Glauber dynamics of the Ising model with mixed couplings on the Shastry–Sutherland lattice

Every site of the Shastry–Sutherland lattice (each site has 4 axial bonds and 1 diagonal bond) has a spin + or −. A configuration's weight has a factor 5/4 per axial bond with equal spins and 1/4 per diagonal bond with equal spins. At rate 1 each site is redrawn given the rest. Bound the generator's least nonzero decay rate Δ, for all large periodic systems whose sides are multiples of 6 cells.

All bounds and ranges are rounded outwards (lower limits down, upper ones up). The percentage width comes from the printed bounds.

Dobrushin's bound. A one-site difference between two coupled copies heals at rate 1. It spreads to a neighbour no faster than its influence, the total variation by which it changes that neighbour's law. So Δ ≥ 1 − Σ influence. Throughout, outside neighbours are treated as independent, even if shared or adjacent, which only adds cases. A site's law, as one neighbour (the partner) changes, with one row for each value of its odds:
other neighbours | odds +:− without the partner | P(+) if the partner is +, − | influence (decimals rounded up)
axial bond:
axial +++, diagonal + | 125:256 | 625/1649, 25/89 | 0.0982
axial +++, diagonal − | 125:16 | 625/689, 25/29 | 900/19981
axial ++−, diagonal + | 5:16 | 25/89, 1/5 | 36/445
axial ++−, diagonal − | 5:1 | 25/29, 4/5 | 9/145
axial +−−, diagonal + | 1:5 | 1/5, 4/29 | 9/145
axial +−−, diagonal − | 16:5 | 4/5, 64/89 | 36/445
axial −−−, diagonal + | 16:125 | 4/29, 64/689 | 900/19981
axial −−−, diagonal − | 256:125 | 64/89, 1024/1649 | 0.0982
diagonal bond:
axial ++++ | 625:256 | 625/1649, 625/689 | 0.5281
axial +++− | 25:16 | 25/89, 25/29 | 1500/2581
axial ++−− | 1:1 | 1/5, 4/5 | 3/5
axial +−−− | 16:25 | 4/29, 64/89 | 1500/2581
axial −−−− | 256:625 | 64/689, 1024/1649 | 0.5281
With the largest influences rounded up, 1 − (4·0.0982 + 1·3/5) gives Δ ≥ 0.0072.

Pairs. Minus the generator is a sum H of projectors hₓ = 1 − (conditional average over site x), which commute unless adjacent, so H² ≥ H + Σ{h,h′} over bonds. Also {h,h′} ≥ −c(h + h′), with c the two sites' maximal correlation given the rest. The largest distinct values:
bond | their odds without each other | joint weights | c²
axial | 125:256, 125:256 | [[15625,25600], [25600,65536]] | 0.00963
diagonal | 1:1, 1:1 | [[1,4], [4,1]] | 15²/(5·5·5·5) = 9/25
So the largest c on each bond equals the largest influence, and this gains nothing on Dobrushin.

The coefficient of h may depend on the other sites, which h leaves alone. An exact check shows {h,h′} + ah + a′h′ ≥ 0 with these a, listed by the site's odds without its partner, for partner +, −:
axial bond: 125:256 → 0.101, 0.098; 256:125 → 0.098, 0.101; 125:16 → 0.046, 0.046; 5:16 → 0.081, 0.081; 16:5 → 0.081, 0.081; 16:125 → 0.046, 0.046; 5:1 → 0.063, 0.063; 1:5 → 0.063, 0.063
diagonal bond: 625:256 → 0.485, 0.705; 25:16 → 0.546, 0.654; 256:625 → 0.705, 0.485; 1:1 → 0.601, 0.601; 16:25 → 0.654, 0.546
Over its bonds, a site's a add up, for example, to 4·0.101 + 0.485 = 0.889 amid axial ++++, diagonal +; 0.098 + 3·0.081 + 0.546 = 0.887 amid axial +++−, diagonal +; 2·0.081 + 2·0.063 + 0.601 = 0.889 amid axial ++−−, diagonal +; 0.046 + 3·0.063 + 0.654 = 0.889 amid axial +++−, diagonal −; 2·0.081 + 2·0.063 + 0.601 = 0.889 amid axial ++−−, diagonal −; 0.046 + 3·0.063 + 0.654 = 0.889 amid axial +−−−, diagonal +; 0.098 + 3·0.081 + 0.546 = 0.887 amid axial +−−−, diagonal −. The largest possible sum is 0.889, so Δ ≥ 0.111.

Clusters. A semidefinite program shares the products in H² among the bonds and the connected sets of k sites, so that each set's Σb{h,h′} + Σah is ≥ 0 for every boundary. Then Δ ≥ 1 − Σa, summed over the sets that contain a site.
k | shapes | boundary cases | Δ ≥ (each a constant) | Δ ≥ (each a depends on the neighbours) | unknowns in the latter | seconds
2 | 2 | 51 | 0.00752 | 0.114 | 26 | 0.03
3 | 3 | 487 | 0.377 | 0.386 | 143 | 1
Without the positive products of non-neighbours, k = 3 gives 0.386.

Upper bound. Δ ≤ ⟨H²⟩/⟨H⟩ for any test function. Take Σεₓuₓ, with u = 1, −1 on +, − and ε having phases in multiples of π/3 whose differences have mean cosine 0 on axial bonds and −1 on diagonal bonds (averaging over the pattern's symmetric images gives every such bond that mean). With dₓ = hₓuₓ, the ratio is 1 + 2Σ_bonds Re(ε*ε′)⟨dd′⟩/Σ_sites |ε|²⟨d²⟩. Each average lies between its extremes over all boundary conditions of a surrounding patch:
patch | ⟨d²⟩ | ⟨dd′⟩ axial | ⟨dd′⟩ diagonal | Δ ≤
9 sites (0.02 s) | 0.617 to 0.677 | −0.0496 to −0.0431 | 0.375 to 0.38 | 0.447
14 sites (0.04 s) | 0.634 to 0.654 | −0.0481 to −0.0442 | 0.376 to 0.379 | 0.426
20 sites (0.6 s) | 0.643 to 0.646 | −0.0465 to −0.0455 | 0.3775 to 0.3778 | 0.416
Per cell, the last is 1 + (−4·0.3775)/(4·0.646). So 0.386 ≤ Δ ≤ 0.416, a width of 7.2% of the upper bound.